Anticommuting sets for the cluster model in a field on a graph of seven sites and ten bonds

Each site has a spin ½ with Pauli matrices X, Y, Z, and a string is a product of these. Enclose the lowest eigenvalue E₀ of
  (a) H = −X₁Z₂Z₃ − Z₁X₂Z₃Z₄Z₅Z₆ − Z₁Z₂X₃Z₄Z₆Z₇ − Z₂Z₃X₄ − 3Z₂X₅Z₇ − Z₂Z₃X₆ − Z₃Z₅X₇ − 3Y₁ − 2Y₂ − Y₃ − 3Y₄ − 2Y₅ − 3Y₆ − Y₇
  (b) H = −3X₁Z₂Z₃ − 3Z₁X₂Z₃Z₄Z₅Z₆ − 3Z₁Z₂X₃Z₄Z₆Z₇ − 3Z₂Z₃X₄ − 3Z₂X₅Z₇ − 3Z₂Z₃X₆ − 3Z₃Z₅X₇ − 2Y₁ − 2Y₂ − 2Y₃ − 2Y₄ − 2Y₅ − 2Y₆ − 2Y₇

Bounds are rounded outwards (lower ones down, upper ones up). Percentages come from the rounded numbers as printed.

(a) Giving each term its own lowest eigenvalue, E₀ ≥ −24. These terms anticommute:
  X₁Z₂Z₃ with Y₁, Y₂, Y₃
  Z₁X₂Z₃Z₄Z₅Z₆ with Y₁, Y₂, Y₃, Y₄, Y₅, Y₆
  Z₁Z₂X₃Z₄Z₆Z₇ with Y₁, Y₂, Y₃, Y₄, Y₆, Y₇
  Z₂Z₃X₄ with Y₂, Y₃, Y₄
  Z₂X₅Z₇ with Y₂, Y₅, Y₇
  Z₂Z₃X₆ with Y₂, Y₃, Y₆
  Z₃Z₅X₇ with Y₃, Y₅, Y₇
A sum Σ aP of mutually anticommuting strings squares to Σ a², so it is at least −√(Σ a²). Splitting the terms into such groups,
  −3Y₁ − X₁Z₂Z₃ ≥ −√(9 + 1) = −√10
  −2Y₂ − Z₁X₂Z₃Z₄Z₅Z₆ ≥ −√(4 + 1) = −√5
  −Y₃ − Z₂Z₃X₆ ≥ −√(1 + 1) = −√2
  −Z₂Z₃X₄ − 3Y₄ ≥ −√(1 + 9) = −√10
  −2Y₅ − 3Z₂X₅Z₇ ≥ −√(4 + 9) = −√13
  −3Y₆ − Z₁Z₂X₃Z₄Z₆Z₇ ≥ −√(9 + 1) = −√10
  −Z₃Z₅X₇ − Y₇ ≥ −√(1 + 1) = −√2
and E₀ ≥ −2√2 − √5 − 3√10 − √13 ≥ −18.1569.

Putting a = ⟨P⟩ gives Σ⟨P⟩² ≤ 1 on any such set. These inequalities can be added with weights, even where the sets overlap. The weighted sets
  3 × {X₁Z₂Z₃, Y₁}
  3 × {Z₂Z₃X₄, Y₄}
  2 × {Z₁X₂Z₃Z₄Z₅Z₆, Y₁}
  1 × {Z₁X₂Z₃Z₄Z₅Z₆, Y₄}
  3 × {Z₂Z₃X₆, Y₆}
  2 × {Z₃Z₅X₇, Y₃}
  1 × {Z₃Z₅X₇, Y₅}
  4 × {Z₂X₅Z₇, Y₂}
  3 × {Z₂X₅Z₇, Y₅}
  1 × {Z₁Z₂X₃Z₄Z₆Z₇, Y₄}
  2 × {Z₁Z₂X₃Z₄Z₆Z₇, Y₆}
  2 × {Z₂X₅Z₇, Y₇}
add up to 3⟨X₁Z₂Z₃⟩² + 3⟨Z₁X₂Z₃Z₄Z₅Z₆⟩² + 3⟨Z₁Z₂X₃Z₄Z₆Z₇⟩² + 3⟨Z₂Z₃X₄⟩² + 9⟨Z₂X₅Z₇⟩² + 3⟨Z₂Z₃X₆⟩² + 3⟨Z₃Z₅X₇⟩² + 5⟨Y₁⟩² + 4⟨Y₂⟩² + 2⟨Y₃⟩² + 5⟨Y₄⟩² + 4⟨Y₅⟩² + 5⟨Y₆⟩² + 2⟨Y₇⟩² ≤ 27. By Cauchy–Schwarz, with each squared coupling divided by its coefficient in that sum,
  ⟨H⟩² ≤ 27·(1/3 + 1/3 + 1/3 + 1/3 + 9/9 + 1/3 + 1/3 + 9/5 + 4/4 + 1/2 + 9/5 + 4/4 + 9/5 + 1/2) = 1539/5,
so E₀ ≥ −9√95/5 ≥ −17.5443.

For an upper bound, start from the state with Y₁ = Y₂ = Y₃ = Y₄ = Y₅ = Y₆ = Y₇ = 1. With c = cos θ and s = sin θ, U = exp(iθG/2) has U†PU = cP + i·sPG if P anticommutes with G. Apply U for
  G = Z₂X₅X₇, c₁ = 15/17, s₁ = −8/17
Only products of the fixed strings have nonzero means in the starting state, so ⟨X₁Z₂Z₃⟩ = ⟨Z₁X₂Z₃Z₄Z₅Z₆⟩ = ⟨Z₁Z₂X₃Z₄Z₆Z₇⟩ = ⟨Z₂Z₃X₄⟩ = ⟨Z₂Z₃X₆⟩ = ⟨Z₃Z₅X₇⟩ = 0, ⟨Z₂X₅Z₇⟩ = −s₁ = 8/17, ⟨Y₁⟩ = ⟨Y₃⟩ = ⟨Y₄⟩ = ⟨Y₆⟩ = 1, ⟨Y₂⟩ = ⟨Y₅⟩ = ⟨Y₇⟩ = c₁ = 15/17. This gives ⟨H⟩ = −3·(8/17) − 3 − 2·(15/17) − 1 − 3 − 2·(15/17) − 3 − 15/17 = −269/17 ≤ −15.8235.

Hence −17.5443 ≤ E₀ ≤ −15.8235, a gap of 11% of the trial energy's depth below the spectrum's mean (at 0). Numerically (uncertified) E₀ ≈ −16.3625, so the lower bound has 69% of the slack. In the numerical ground state the sets have Σ⟨P⟩² ≈ 0.98, 0.98, 0.95, 0.95, 0.98, 0.89, 0.76, 0.92, 0.95, 0.95, 0.95, 0.95. Equality in the bound would need, among other things, ⟨Z₁X₂Z₃Z₄Z₅Z₆⟩ ≈ 0.51, ⟨Z₁Z₂X₃Z₄Z₆Z₇⟩ ≈ 0.51 and ⟨X₁Z₂Z₃⟩ ≈ 0.51, where that state has 0.09, 0.09 and 0.19.

(b) Term by term, E₀ ≥ −35. Grouping the terms,
  −2Y₁ − 3X₁Z₂Z₃ ≥ −√(4 + 9) = −√13
  −2Y₂ − 3Z₂Z₃X₄ ≥ −√(4 + 9) = −√13
  −2Y₃ − 3Z₂Z₃X₆ ≥ −√(4 + 9) = −√13
  −2Y₄ − 3Z₁X₂Z₃Z₄Z₅Z₆ ≥ −√(4 + 9) = −√13
  −2Y₅ − 3Z₃Z₅X₇ ≥ −√(4 + 9) = −√13
  −2Y₆ − 3Z₁Z₂X₃Z₄Z₆Z₇ ≥ −√(4 + 9) = −√13
  −3Z₂X₅Z₇ − 2Y₇ ≥ −√(9 + 4) = −√13
and E₀ ≥ −7√13 ≥ −25.2389.

For an upper bound, start from the state with X₁Z₂Z₃ = Z₂Z₃X₄ = Z₂Z₃X₆ = Z₁X₂Z₃Z₄Z₅Z₆ = Z₃Z₅X₇ = Z₂X₅Z₇ = Z₁Z₂X₃Z₄Z₆Z₇ = 1. Apply U in turn for
  G = Z₂X₅X₇, c₁ = 40/41, s₁ = 9/41
  G = Z₁X₂Z₃Z₄Z₅X₆, c₂ = 40/41, s₂ = 9/41
  G = Z₁Z₂Z₃, c₃ = 40/41, s₃ = −9/41
  G = Z₂Z₃Z₄, c₄ = 40/41, s₄ = −9/41
Then ⟨X₁Z₂Z₃⟩ = c₃ = 40/41, ⟨Z₁X₂Z₃Z₄Z₅Z₆⟩ = c₂c₃c₄ = 64000/68921, ⟨Z₁Z₂X₃Z₄Z₆Z₇⟩ = c₁c₂c₃c₄ = 2560000/2825761, ⟨Z₂Z₃X₄⟩ = c₄ = 40/41, ⟨Z₂X₅Z₇⟩ = ⟨Z₃Z₅X₇⟩ = c₁ = 40/41, ⟨Z₂Z₃X₆⟩ = c₂ = 40/41, ⟨Y₁⟩ = −s₃ = 9/41, ⟨Y₂⟩ = ⟨Y₃⟩ = ⟨Y₅⟩ = 0, ⟨Y₄⟩ = −s₄ = 9/41, ⟨Y₆⟩ = s₂ = 9/41, ⟨Y₇⟩ = s₁ = 9/41. This gives ⟨H⟩ = −3·(40/41) − 3·(64000/68921) − 3·(2560000/2825761) − 3·(40/41) − 3·(40/41) − 3·(40/41) − 3·(40/41) − 2·(9/41) − 2·(9/41) − 2·(9/41) − 2·(9/41) ≤ −21.8938.

Hence −25.2389 ≤ E₀ ≤ −21.8938, a gap of 15% of the trial energy's depth below the spectrum's mean (at 0). Numerically E₀ ≈ −22.4395, so the lower bound has 84% of the slack.